A sum of squares for an Ising model with transverse fields on some sites on two tetrahedra that share an edge

Each site has a spin ½ with Pauli matrices X, Y, Z, and a string is a product of these. Enclose the lowest eigenvalue E₀ of
  (a) H = 3Z₁Z₂ + 3Z₁Z₃ + 3Z₁Z₄ + 3Z₂Z₃ + 3Z₂Z₄ + 3Z₃Z₄ + 3Z₃Z₅ + 3Z₃Z₆ + 3Z₄Z₅ + 3Z₄Z₆ + 3Z₅Z₆ − 4X₁ − 2X₂
  (b) H = −Z₁Z₂ − Z₁Z₃ − Z₁Z₄ − Z₂Z₃ − Z₂Z₄ − Z₃Z₄ − Z₃Z₅ − Z₃Z₆ − Z₄Z₅ − Z₄Z₆ − Z₅Z₆ − X₂ − 4X₃ − X₅

Bounds are rounded outwards (lower ones down, upper ones up). Unless stated otherwise, percentages come from the rounded numbers as printed.

(a) Giving each term its own lowest eigenvalue, E₀ ≥ −39. The aim is to write the energy as a constant plus squares A†A, whose means cannot be negative. H is unchanged by the site permutations (3 4) and (5 6). Average the ground state over the group that these generate, and write ≃ between operators that then have equal means. Then H ≃ 3Z₁Z₂ + 6Z₁Z₃ + 6Z₂Z₃ + 3Z₃Z₄ + 12Z₃Z₅ + 3Z₅Z₆ − 4X₁ − 2X₂. In A†A, two strings with real coefficients leave a cross term only if they commute, and a relative factor i reverses that. Take
  A₁ = 4 + 2Z₁Z₃ + Z₂Z₃ − 2X₁
    A₁² = 25 + 16Z₁Z₃ + 8Z₂Z₃ − 16X₁ + 4Z₁Z₂ − 4X₁Z₂Z₃
  A₂ = 2 + Z₁Z₂ + 2Z₂Z₄ − X₂ + iY₁Z₃
    A₂†A₂ = 11 + 4Z₁Z₂ + 8Z₂Z₄ − 4X₂ + 4Z₁Z₄ + 2X₁Z₂Z₃ ≃ 11 + 4Z₁Z₂ + 8Z₂Z₃ − 4X₂ + 4Z₁Z₃ + 2X₁Z₂Z₃
  A₃ = 1 + Z₃Z₅ + Z₄Z₅ + Z₅Z₆
    A₃² = 4 + 2Z₃Z₅ + 2Z₄Z₅ + 2Z₅Z₆ + 2Z₃Z₄ + 2Z₃Z₆ + 2Z₄Z₆ ≃ 4 + 8Z₃Z₅ + 2Z₅Z₆ + 2Z₃Z₄
Let W = A₁² + 2A₂†A₂ + 6A₃², and compare it with the energy term by term:
operator | coefficient in W | in 4H
Z₁Z₂ | 4 + 2·4 = 12 | 12
Z₁Z₃ | 16 + 2·4 = 24 | 24
Z₂Z₃ | 8 + 2·8 = 24 | 24
Z₃Z₄ | 6·2 = 12 | 12
Z₃Z₅ | 6·8 = 48 | 48
Z₅Z₆ | 6·2 = 12 | 12
X₁ | −16 | −16
X₂ | 2·(−4) = −8 | −8
X₁Z₂Z₃ | −4 + 2·2 = 0 | 0
1 | 25 + 2·11 + 6·4 = 71 | 0
So 4H ≃ W − 71. As ⟨W⟩ ≥ 0, E₀ ≥ −71/4 = −17.75.

For an upper bound, take these blocks side by side (unnormalized, with Z = 1 on ↑):
  2|↑↓↑⟩ + |↓↓↑⟩ on sites 1, 4 and 5, with ⟨X₁⟩ = 4/5, ⟨Z₁⟩ = 3/5, ⟨Z₄⟩ = ⟨Z₄Z₅⟩ = −1, ⟨Z₅⟩ = 1, ⟨Z₁Z₄⟩ = −3/5
  4|↑↓↑⟩ + |↓↓↑⟩ on sites 2, 3 and 6, with ⟨X₂⟩ = 8/17, ⟨Z₂⟩ = 15/17, ⟨Z₃⟩ = ⟨Z₃Z₆⟩ = −1, ⟨Z₆⟩ = 1, ⟨Z₂Z₃⟩ = −15/17
A term's mean is the product of its parts' means in the blocks. This gives ⟨H⟩ = 3·(3/5)·(15/17) + 3·(3/5)·(−1) + 3·(−3/5) + 3·(−15/17) + 3·(15/17)·(−1) + 3·(−1)·(−1) + 3·(−1) + 3·(−1) + 3·(−1) + 3·(−1) + 3 − 4·(4/5) − 2·(8/17) = −1483/85 ≤ −17.4470.

Hence −17.75 ≤ E₀ ≤ −17.4470, a gap of 1.7% of the trial energy's depth below the spectrum's mean (at 0). Numerically (uncertified) E₀ ≈ −17.4998, so the lower bound has 83% of the slack. Of the unrounded lower bound's slack in the ground state, in shares rounded to add up, the squares in turn hold 48%, 52%, 0%.

(b) Term by term, E₀ ≥ −17. H is unchanged by the site permutation (1 6)(2 5). Average the ground state over the group that this generates, and write ≃ between operators that then have equal means. Then H ≃ −2Z₁Z₂ − 2Z₁Z₃ − 2Z₁Z₄ − 2Z₂Z₃ − 2Z₂Z₄ − Z₃Z₄ − 2X₂ − 4X₃. Take
  A₁ = 8 − 3Z₁Z₂ − 3Z₂Z₄ − 3X₂ − Z₂Z₆
    A₁² = 92 − 48Z₁Z₂ − 48Z₂Z₄ − 48X₂ − 16Z₂Z₆ + 18Z₁Z₄ + 6Z₁Z₆ + 6Z₄Z₆ ≃ 92 − 48Z₁Z₂ − 48Z₂Z₄ − 48X₂ − 16Z₁Z₅ + 24Z₁Z₄ + 6Z₁Z₆
  A₂ = 2Z₂ − 6Z₃ + Z₄ + 2Z₆ + 4iY₃
    A₂†A₂ = 61 − 24Z₂Z₃ + 4Z₂Z₄ + 8Z₂Z₆ − 12Z₃Z₄ − 24Z₃Z₆ − 48X₃ + 4Z₄Z₆ ≃ 61 − 24Z₂Z₃ + 4Z₂Z₄ + 8Z₁Z₅ − 12Z₃Z₄ − 24Z₁Z₃ − 48X₃ + 4Z₁Z₄
Let W = A₁² + 2A₂†A₂:
operator | in W | in 24H
Z₁Z₂ | −48 | −48
Z₁Z₃ | 2·(−24) = −48 | −48
Z₁Z₄ | 24 + 2·4 = 32 | −48
Z₂Z₃ | 2·(−24) = −48 | −48
Z₂Z₄ | −48 + 2·4 = −40 | −48
Z₃Z₄ | 2·(−12) = −24 | −24
X₂ | −48 | −48
X₃ | 2·(−48) = −96 | −96
Z₁Z₅ | −16 + 2·8 = 0 | 0
Z₁Z₆ | 6 | 0
1 | 92 + 2·61 = 214 | 0
So 24H ≃ W − 214 − 80Z₁Z₄ − 8Z₂Z₄ − 6Z₁Z₆. As ⟨W⟩ ≥ 0 and no string's mean exceeds 1 in size, E₀ ≥ (−214 − 80 − 8 − 6)/24 = −77/6 ≥ −12.8334.

For an upper bound, take these blocks side by side:
  |↓↑↓⟩ + 3|↓↓↓⟩ on sites 1, 3 and 6, with ⟨Z₁⟩ = ⟨Z₆⟩ = −1, ⟨X₃⟩ = 3/5, ⟨Z₃⟩ = −4/5, ⟨Z₁Z₃⟩ = ⟨Z₃Z₆⟩ = 4/5
  |↑↓↓⟩ + |↓↓↑⟩ + 6|↓↓↓⟩ on sites 2, 4 and 5, with ⟨X₂⟩ = ⟨X₅⟩ = 6/19, ⟨Z₂⟩ = ⟨Z₅⟩ = −18/19, ⟨Z₄⟩ = −1, ⟨Z₂Z₄⟩ = ⟨Z₄Z₅⟩ = 18/19
This gives ⟨H⟩ = −(−1)·(−18/19) − 4/5 − (−1)·(−1) − (−18/19)·(−4/5) − 18/19 − (−4/5)·(−1) − (−4/5)·(−18/19) − 4/5 − 18/19 − (−1)·(−1) − (−18/19)·(−1) − 6/19 − 4·(3/5) − 6/19 = −242/19 ≤ −12.7368.

Hence −12.8334 ≤ E₀ ≤ −12.7368, a gap of 0.76% of the trial energy's depth below the spectrum's mean (at 0). Numerically E₀ ≈ −12.7583, so the lower bound has 78% of the slack. The squares hold 20%, 52%, and the leftover terms 28%.